Temple's inequality by Wick ordering in two dimensions

(a) A particle in two dimensions has H = −∇² + V with V = x⁴/5 + x³y/10 + y⁴/5 + x² + y² (ħ²/2m = 1). E₀ is its lowest energy. Enclose E₀ from the mean and variance of H in a Gaussian.
(b) As in (a), with V = x⁴/5 + x³y/10 + y⁴/4 + x² + y².
(c) As in (a), with V = x⁴/5 + x³y/10 + y⁴ + x² + y².

Bounds are rounded outwards (lower ones down, upper ones up), and energy variances are rounded up. Gaps and percentages come from the rounded numbers as printed.

(a) The ground state is unchanged by every reversal of coordinates that keeps V; let E₁ be the next such level. With V₀ = 25x²/16 + 25y²/16,
  V − V₀ = (1/5)(x² + xy/4 − y²/4 − 45/32)² + (3/16)(xy/15 + y² − 15/8)² + (13/150)(xy + 225/208)² − 7695/6656
V₀'s first such excited state is the one that grows as x² times its Gaussian, at 5/4 + 5/4 + 5/2 + 5/2 = 15/2, so E₁ ≥ 15/2 − 7695/6656 > 63/10 = ρ. If E₁ ≥ ρ, then (H − E₀)(H − ρ) ≥ 0, so a state of mean energy η < ρ and variance σ² gives Temple's bounds η − σ²/(ρ − η) ≤ E₀ ≤ η.

If a Gaussian φ² gives x the variance α, the Wick powers :x²: = x² − α, :x³: = x³ − 3αx and :x⁴: = x⁴ − 6αx² + 3α² are orthogonal, with ⟨(:xⁿ:)²⟩ = n!αⁿ. Mixed powers are their products. In them, the constant term of Hφ/φ is η and the rest gives σ².

Take φ = e^(−5x²/8 − 5y²/8), with variances (2/5, 2/5). Then
  Hφ/φ = x⁴/5 + x³y/10 + y⁴/5 − 9x²/16 − 9y²/16 + 5/2
    = (1/5):x⁴: + (1/10):x³y: + (1/5):y⁴: − (33/400):x²: + (3/25):xy: − (33/400):y²: + 1121/500
  σ² = (1/5)²(384/625) + (1/10)²(96/625) + (1/5)²(384/625) + (33/400)²(8/25) + (3/25)²(4/25) + (33/400)²(8/25) ≤ 0.0574
with 43% of that from :x⁴:. So η = 1121/500 and E₀ ≥ 1121/500 − 0.0574/(63/10 − 1121/500) > 2.2278.

So 2.2278 ≤ E₀ ≤ 2.2420, a gap of 0.64% of the zero-point energy. Numerically (uncertified) E₀ ≈ 2.23596. On the same scale the lower bound misses it by 0.36%, and the upper by 0.27%.

(b) With V₀ = 16x²/9 + 16y²/9,
  V − V₀ = (1/5)(x² + xy/4 − y²/4 − 35/18)² + (19/80)(xy/19 + y² − 350/171)² + (33/380)(xy + 140/99)² − 1715/891
V₀'s first such excited state is the one that grows as x² times its Gaussian, at 4/3 + 4/3 + 8/3 + 8/3 = 8, so E₁ ≥ 8 − 1715/891 > 6 = ρ.

Take φ = e^(−3x²/4 − 3y²/4), with variances (1/3, 1/3). Then
  Hφ/φ = x⁴/5 + x³y/10 + y⁴/4 − 5x²/4 − 5y²/4 + 3
    = (1/5):x⁴: + (1/10):x³y: + (1/4):y⁴: − (17/20):x²: + (1/10):xy: − (3/4):y²: + 139/60
  σ² = (1/5)²(8/27) + (1/10)²(2/27) + (1/4)²(8/27) + (17/20)²(2/9) + (1/10)²(1/9) + (3/4)²(2/9) ≤ 0.318
with 50% of that from :x²:. So η = 139/60 and E₀ ≥ 139/60 − 0.318/(6 − 139/60) > 2.2303.

Take φ = e^(−5x²/8 − 5y²/8), with variances (2/5, 2/5). Then
  Hφ/φ = x⁴/5 + x³y/10 + y⁴/4 − 9x²/16 − 9y²/16 + 5/2
    = (1/5):x⁴: + (1/10):x³y: + (1/4):y⁴: − (33/400):x²: + (3/25):xy: + (3/80):y²: + 1133/500
  σ² = (1/5)²(384/625) + (1/10)²(96/625) + (1/4)²(384/625) + (33/400)²(8/25) + (3/25)²(4/25) + (3/80)²(8/25) ≤ 0.0695
with 55% of that from :y⁴:. So η = 1133/500 and E₀ ≥ 1133/500 − 0.0695/(6 − 1133/500) > 2.2473.

So 2.2473 ≤ E₀ ≤ 2.2660, a gap of 0.83% of the zero-point energy. Numerically (uncertified) E₀ ≈ 2.25960. On the same scale the lower bounds 2.2303 and 2.2473 miss it by 1.3% and 0.54%, and the upper bounds 2.3167 and 2.2660 by 2.5% and 0.28%.

(c) With V₀ = 16x²/9 + 16y²/9,
  V − V₀ = (1/5)(x² + xy/4 − 5y²/8 − 35/18)² + (59/64)(2xy/59 + y² − 364/531)² + (279/1180)(xy + 140/279)² − 3136/2511
V₀'s first such excited state is the one that grows as x² times its Gaussian, at 4/3 + 4/3 + 8/3 + 8/3 = 8, so E₁ ≥ 8 − 3136/2511 > 67/10 = ρ.

Take φ = e^(−x²/2 − y²), with variances (1/2, 1/4). Then
  Hφ/φ = x⁴/5 + x³y/10 + y⁴ − 3y² + 3
    = (1/5):x⁴: + (1/10):x³y: + :y⁴: + (3/5):x²: + (3/20):xy: − (3/2):y²: + 207/80
  σ² = (1/5)²(3/2) + (1/10)²(3/16) + (3/32) + (3/5)²(1/2) + (3/20)²(1/8) + (3/2)²(1/8) ≤ 0.62
with 45% of that from :y²:. So η = 207/80 and E₀ ≥ 207/80 − 0.62/(67/10 − 207/80) = 12827/5264 > 2.436.

Take φ = e^(−2x²/3 − 5y²/6), with variances (3/8, 3/10). Then
  Hφ/φ = x⁴/5 + x³y/10 + y⁴ − 7x²/9 − 16y²/9 + 3
    = (1/5):x⁴: + (1/10):x³y: + :y⁴: − (59/180):x²: + (9/80):xy: + (1/45):y²: + 4047/1600
  σ² = (1/5)²(243/512) + (1/10)²(243/2560) + (243/1250) + (59/180)²(9/32) + (9/80)²(9/80) + (1/45)²(9/50) ≤ 0.247
with 79% of that from :y⁴:. So η = 4047/1600 and E₀ ≥ 4047/1600 − 0.247/(67/10 − 4047/1600) > 2.470.

So 2.470 ≤ E₀ ≤ 2.530, a gap of 2.4% of the zero-point energy. Numerically (uncertified) E₀ ≈ 2.5102. On the same scale the lower bounds 2.436 and 2.470 miss it by 3.0% and 1.6%, and the upper bounds 2.588 and 2.530 by 3.1% and 0.79%.